A one-dimensional complex A₆B with contact forces

The real line holds six bosons A of mass 1 and charge −1 and one particle B of mass 2 and charge 1. H = Σpᵢ²/2mᵢ + Σgᵢⱼδ(xᵢ − xⱼ) over 21 pairs (ħ = 1), with the charges' products g(AA) = 1 and g(AB) = −1. Is A₆B stable, and where is the bottom E of its spectrum?

Decimal bounds are rounded outwards (lower ones down, upper ones up). Percentages come from the printed bounds.

A pair of reduced mass μ has the cusp exp(−κ|x|), with κ = −μg: κ(AA) = −1 × 1/2 = −1/2 and κ(AB) = 1 × 2/3 = 2/3. So AB is bound at −½ × 2/3 × 1 = −1/3.

Hall–Post: the internal kinetic energy is the sum of the pairs' relative ones with weights (mᵢ + mⱼ)/8, and each weight divides that pair's energy. Dropping the AA repulsion leaves E ≥ −6 × (1/3)/(3/8) = −16/3 ≥ −5.3334.

Barta: E is at least the least Hψ/ψ of any positive ψ. The product ψ of the 21 cusps cancels every δ, and decays in each gap at the rate a = Σκ of the pairs spanning it. With vᵢ = −∂ᵢ ln ψ/mᵢ, the four orderings up to reflection have
ordering | a | v | Hψ/ψ = −Σ½mv²
AAAAAAB | −11/6, −8/3, −5/2, −4/3, 5/6, 4 | 11/6, 5/6, −1/6, −7/6, −13/6, −19/6, 2 | −121/72 − 25/72 − 1/72 − 49/72 − 169/72 − 361/72 − 4 = −169/12
AAAAABA | −11/6, −8/3, −5/2, −4/3, 5/6, −11/6 | 11/6, 5/6, −1/6, −7/6, −13/6, 4/3, −11/6 | −121/72 − 25/72 − 1/72 − 49/72 − 169/72 − 16/9 − 121/72 = −307/36
AAAABAA | −11/6, −8/3, −5/2, −4/3, −8/3, −11/6 | 11/6, 5/6, −1/6, −7/6, 2/3, −5/6, −11/6 | −121/72 − 25/72 − 1/72 − 49/72 − 4/9 − 25/72 − 121/72 = −187/36
AAABAAA | −11/6, −8/3, −5/2, −5/2, −8/3, −11/6 | 11/6, 5/6, −1/6, 0, 1/6, −5/6, −11/6 | −121/72 − 25/72 − 1/72 − 1/72 − 25/72 − 121/72 = −49/12
The least value, in AAAAAAB, proves E ≥ −169/12 ≥ −14.0834. The rate between A₂ and A₄B is −8/3, so ψ is not normalizable and is no trial state.

The v need not be a gradient. Squaring ∂ᵢ + mᵢvᵢ proves E ≥ −max Σ½mv² whenever the separation speeds of two neighbours, before and after their exchange, add up to at least −2g: −2 for AA and 2 for AB. The optimum rounds to this, with v reversed and negated in mirror images.
ordering | v | Σ½mv²
AAAAAAB | 0, 0, 0, 0, −0.04, −1.04, 0.54 | 0.8332
AAAAABA | 0, 0, 0, −0.06, −1.06, 0.23, 0.65 | 0.82775
AAAABAA | 0, 0, 0, −1, 0.09, 0.8, −0.01 | 0.82815
AAABAAA | 0, 0, −0.91, 0, 0.91, 0, 0 | 0.8281
In AAAABAA, for instance, AA has 2 × 0 = 0, AA has 2 × (−1) = −2, AB has 1.09 + 0.91 = 2 with AAABAAA, BA has 0.71 + 1.29 = 2 with AAAAABA and AA has 2 × (−0.81) = −1.62. Hence E ≥ −0.8332.

For an upper bound, let the rate in a gap depend freely on the two groups that it separates: a = 0.01 for A–A₅B, 3 for B–A₆, 0.01 for A₂–A₄B, 2 for AB–A₅, 0.44 for A₃–A₃B and 1.2 for A₂B–A₄.
ordering | probability | v | Σ½mv² | contacts Σga
AAAAAAB | under 0.0001 | −0.01, 0, −0.43, −0.76, −0.8, −1, 1.5 | 3.451 | 0.01 + 0.01 + 0.44 + 1.2 + 2 − 3 = 0.66
AAAAABA | 0.0021 | −0.01, 0, −0.43, −0.76, −0.8, 0.995, 0.01 | 1.691 | 0.01 + 0.01 + 0.44 + 1.2 − 2 − 0.01 = −0.35
AAAABAA | 0.4222 | −0.01, 0, −0.43, −0.76, 0.595, 0, 0.01 | 0.7354 | 0.01 + 0.01 + 0.44 − 1.2 − 0.01 + 0.01 = −0.74
AAABAAA | 0.5757 | −0.01, 0, −0.43, 0, 0.43, 0, 0.01 | 0.1850 | 0.01 + 0.01 − 0.44 − 0.44 + 0.01 + 0.01 = −0.84
The unrounded entries give E ≤ −0.3761, and sums of 3, 8 and 24 such functions, which lack in–out correlation between identical particles, give −0.3921, −0.4078 and −0.4122 (1.1 s).

Against E ≤ −0.4122, relative gaps are 1194% for Hall–Post, 3317% for Barta and 101% for the unrounded v, whose bound is −0.8289 (20 ms). Dropping the AA repulsion lowers that to −2.205.

The same bound on the fragments gives thresholds of at least −0.7897 for A + A₅B, at least −0.7356 for A₂ + A₄B, at least −0.6572 for A₃ + A₃B, at least −0.5359 for A₂B + A₄, −1/3 for AB + A₅ and 0 for B + A₆. The upper bound is not below the value for A + A₅B, so stability is left open.